Three-spin clusters in a Heisenberg magnet on a graph of eight sites and twelve bonds

Site i has spin sᵢ and spin vector Sᵢ (ħ = 1). Enclose the lowest eigenvalue E₀ of
  (a) H = 3S₁·S₂ + 4S₁·S₃ + 4S₂·S₄ + 4S₃·S₄ + 3S₃·S₅ + 3S₃·S₆ + 3S₄·S₅ + 3S₄·S₆ + 4S₅·S₆ + 4S₅·S₇ + 4S₆·S₈ + 3S₇·S₈, with all spins 1/2
  (b) H = 4S₁·S₂ + 3S₁·S₃ + 3S₂·S₄ + 3S₃·S₄ + 3S₃·S₅ + 3S₃·S₆ + 3S₄·S₅ + 3S₄·S₆ + 3S₅·S₆ + 3S₅·S₇ + 3S₆·S₈ + 4S₇·S₈, with all spins 1/2

Bounds are rounded outwards (lower ones down, upper ones up). Percentages come from the rounded numbers as printed.

(a) Giving each term its own lowest eigenvalue, E₀ ≥ −63/2. On the doublets of three spins ½, the swaps 2Sᵢ·Sⱼ + ½ act as reflections in mirrors 60° apart. So a cluster with couplings u, v, w has the levels −(u + v + w)/4 ± R/2, with R² = u² + v² + w² − uv − uw − vw, and a quartet at (u + v + w)/4. Split H into these parts:
  2S₁·S₂ + 4S₁·S₃ has R² = 4 + 16 − 8 = 12, minimum −3/2 − √3
  S₁·S₂ + 2S₂·S₄ has R² = 1 + 4 − 2 = 3, minimum −3/4 − √3/2
  2S₂·S₄ + S₃·S₄ has R² = 4 + 1 − 2 = 3, minimum −3/4 − √3/2
  (3/2)S₃·S₄ + (3/2)S₃·S₅ + (3/2)S₄·S₅ has R² = 9/4 + 9/4 + 9/4 − 9/4 − 9/4 − 9/4 = 0, minimum −9/8
  (3/2)S₃·S₄ + (3/2)S₃·S₆ + (3/2)S₄·S₆ has R² = 0, minimum −9/8
  (3/2)S₃·S₅ + (3/2)S₃·S₆ + (3/2)S₅·S₆ has R² = 0, minimum −9/8
  (3/2)S₄·S₅ + (3/2)S₄·S₆ + (3/2)S₅·S₆ has R² = 0, minimum −9/8
  S₅·S₆ + 2S₆·S₈ has R² = 3, minimum −3/4 − √3/2
  4S₅·S₇ + 2S₇·S₈ has R² = 16 + 4 − 8 = 12, minimum −3/2 − √3
  2S₆·S₈ + S₇·S₈ has R² = 3, minimum −3/4 − √3/2
The shared terms add up: 2 + 1 = 3 for S₁·S₂, S₇·S₈; 2 + 2 = 4 for S₂·S₄, S₆·S₈; 1 + 3/2 + 3/2 = 4 for S₃·S₄; 3/2 + 3/2 = 3 for S₃·S₅, S₄·S₅, S₃·S₆, S₄·S₆; 3/2 + 3/2 + 1 = 4 for S₅·S₆. So E₀ ≥ −21/2 − 4√3 ≥ −17.4283.

For an upper bound, take 2a + 3b + 2c + 2d, where a = (1,2)(3,4)(5,7)(6,8), b = (1,3)(2,4)(5,7)(6,8), c = (1,3)(2,4)(5,6)(7,8), d = (1,2)(3,4)(5,6)(7,8) are products of singlets (↑↓ − ↓↑)/√2. Between two of them, Sᵢ·Sⱼ is −3/4 or 3/4 times the overlap if their bonds link i to j in an odd or even number of steps, and otherwise 0. So
  ⟨a|H|a⟩ = (3/4)(−3 − 4 − 4 − 4) = −45/4
  ⟨a|b⟩ = 1/2, ⟨a|H|b⟩ = (3/8)(−3 − 4 − 4 − 4 − 4 − 4) = −69/8
  ⟨a|c⟩ = 1/4, ⟨a|H|c⟩ = (3/16)(−3 − 4 − 4 − 4 − 4 − 4 − 4 − 3) = −45/8
  ⟨a|d⟩ = 1/2, ⟨a|H|d⟩ = (3/8)(−3 − 4 − 4 − 4 − 4 − 3) = −33/4
  ⟨b|H|b⟩ = (3/4)(−4 − 4 − 4 − 4) = −12
  ⟨b|c⟩ = 1/2, ⟨b|H|c⟩ = (3/8)(−4 − 4 − 4 − 4 − 4 − 3) = −69/8
  ⟨b|d⟩ = 1/4, ⟨b|H|d⟩ = (3/16)(−3 − 4 − 4 − 4 − 4 − 4 − 4 − 3) = −45/8
  ⟨c|H|c⟩ = (3/4)(−4 − 4 − 4 − 3) = −45/4
  ⟨c|d⟩ = 1/2, ⟨c|H|d⟩ = (3/8)(−3 − 4 − 4 − 4 − 4 − 3) = −33/4
  ⟨d|H|d⟩ = (3/4)(−3 − 4 − 4 − 3) = −21/2
and ⟨H⟩ = [4·(−45/4) + 12·(−69/8) + 8·(−45/8) + 8·(−33/4) + 9·(−12) + 12·(−69/8) + 12·(−45/8) + 4·(−45/4) + 8·(−33/4) + 4·(−21/2)]/[4 + 12·(1/2) + 8·(1/4) + 8·(1/2) + 9 + 12·(1/2) + 12·(1/4) + 4 + 8·(1/2) + 4] = −1383/92 ≤ −15.0326.

Hence −17.4283 ≤ E₀ ≤ −15.0326, a gap of 16% of the trial energy's depth below the spectrum's mean (at 0). Numerically (uncertified) E₀ ≈ −15.1415, so the lower bound has 95% of the slack.

(b) Term by term, E₀ ≥ −57/2. Split H into these parts:
  2S₁·S₂ + 3S₁·S₃ has R² = 4 + 9 − 6 = 7, minimum −5/4 − √7/2
  2S₁·S₂ + 3S₂·S₄ has R² = 7, minimum −5/4 − √7/2
  (3/2)S₃·S₄ + (3/2)S₃·S₅ + (3/2)S₄·S₅ has R² = 0, minimum −9/8
  (3/2)S₃·S₄ + (3/2)S₃·S₆ + (3/2)S₄·S₆ has R² = 0, minimum −9/8
  (3/2)S₃·S₅ + (3/2)S₃·S₆ + (3/2)S₅·S₆ has R² = 0, minimum −9/8
  (3/2)S₄·S₅ + (3/2)S₄·S₆ + (3/2)S₅·S₆ has R² = 0, minimum −9/8
  3S₅·S₇ + 2S₇·S₈ has R² = 9 + 4 − 6 = 7, minimum −5/4 − √7/2
  3S₆·S₈ + 2S₇·S₈ has R² = 7, minimum −5/4 − √7/2
Here 2 + 2 = 4 for S₁·S₂, S₇·S₈; 3/2 + 3/2 = 3 for S₃·S₄, S₃·S₅, S₄·S₅, S₃·S₆, S₄·S₆, S₅·S₆. So E₀ ≥ −19/2 − 2√7 ≥ −14.7916.

For an upper bound, take 3a + 2b + 2c + 2d, where a = (1,2)(3,4)(5,6)(7,8), b = (1,3)(2,4)(5,7)(6,8), c = (1,2)(3,4)(5,7)(6,8), d = (1,3)(2,4)(5,6)(7,8). So
  ⟨a|H|a⟩ = (3/4)(−4 − 3 − 3 − 4) = −21/2
  ⟨a|b⟩ = 1/4, ⟨a|H|b⟩ = (3/16)(−4 − 3 − 3 − 3 − 3 − 3 − 3 − 4) = −39/8
  ⟨a|c⟩ = 1/2, ⟨a|H|c⟩ = (3/8)(−4 − 3 − 3 − 3 − 3 − 4) = −15/2
  ⟨a|d⟩ = 1/2, ⟨a|H|d⟩ = (3/8)(−4 − 3 − 3 − 3 − 3 − 4) = −15/2
  ⟨b|H|b⟩ = (3/4)(−3 − 3 − 3 − 3) = −9
  ⟨b|c⟩ = 1/2, ⟨b|H|c⟩ = (3/8)(−4 − 3 − 3 − 3 − 3 − 3) = −57/8
  ⟨b|d⟩ = 1/2, ⟨b|H|d⟩ = (3/8)(−3 − 3 − 3 − 3 − 3 − 4) = −57/8
  ⟨c|H|c⟩ = (3/4)(−4 − 3 − 3 − 3) = −39/4
  ⟨c|d⟩ = 1/4, ⟨c|H|d⟩ = (3/16)(−4 − 3 − 3 − 3 − 3 − 3 − 3 − 4) = −39/8
  ⟨d|H|d⟩ = (3/4)(−3 − 3 − 3 − 4) = −39/4
and ⟨H⟩ = [9·(−21/2) + 12·(−39/8) + 12·(−15/2) + 12·(−15/2) + 4·(−9) + 8·(−57/8) + 8·(−57/8) + 4·(−39/4) + 8·(−39/8) + 4·(−39/4)]/[9 + 12·(1/4) + 12·(1/2) + 12·(1/2) + 4 + 8·(1/2) + 8·(1/2) + 4 + 8·(1/4) + 4] = −300/23 ≤ −13.0434.

Hence −14.7916 ≤ E₀ ≤ −13.0434, a gap of 13% of the trial energy's depth below the spectrum's mean (at 0). Numerically E₀ ≈ −13.1001, so the lower bound has 97% of the slack.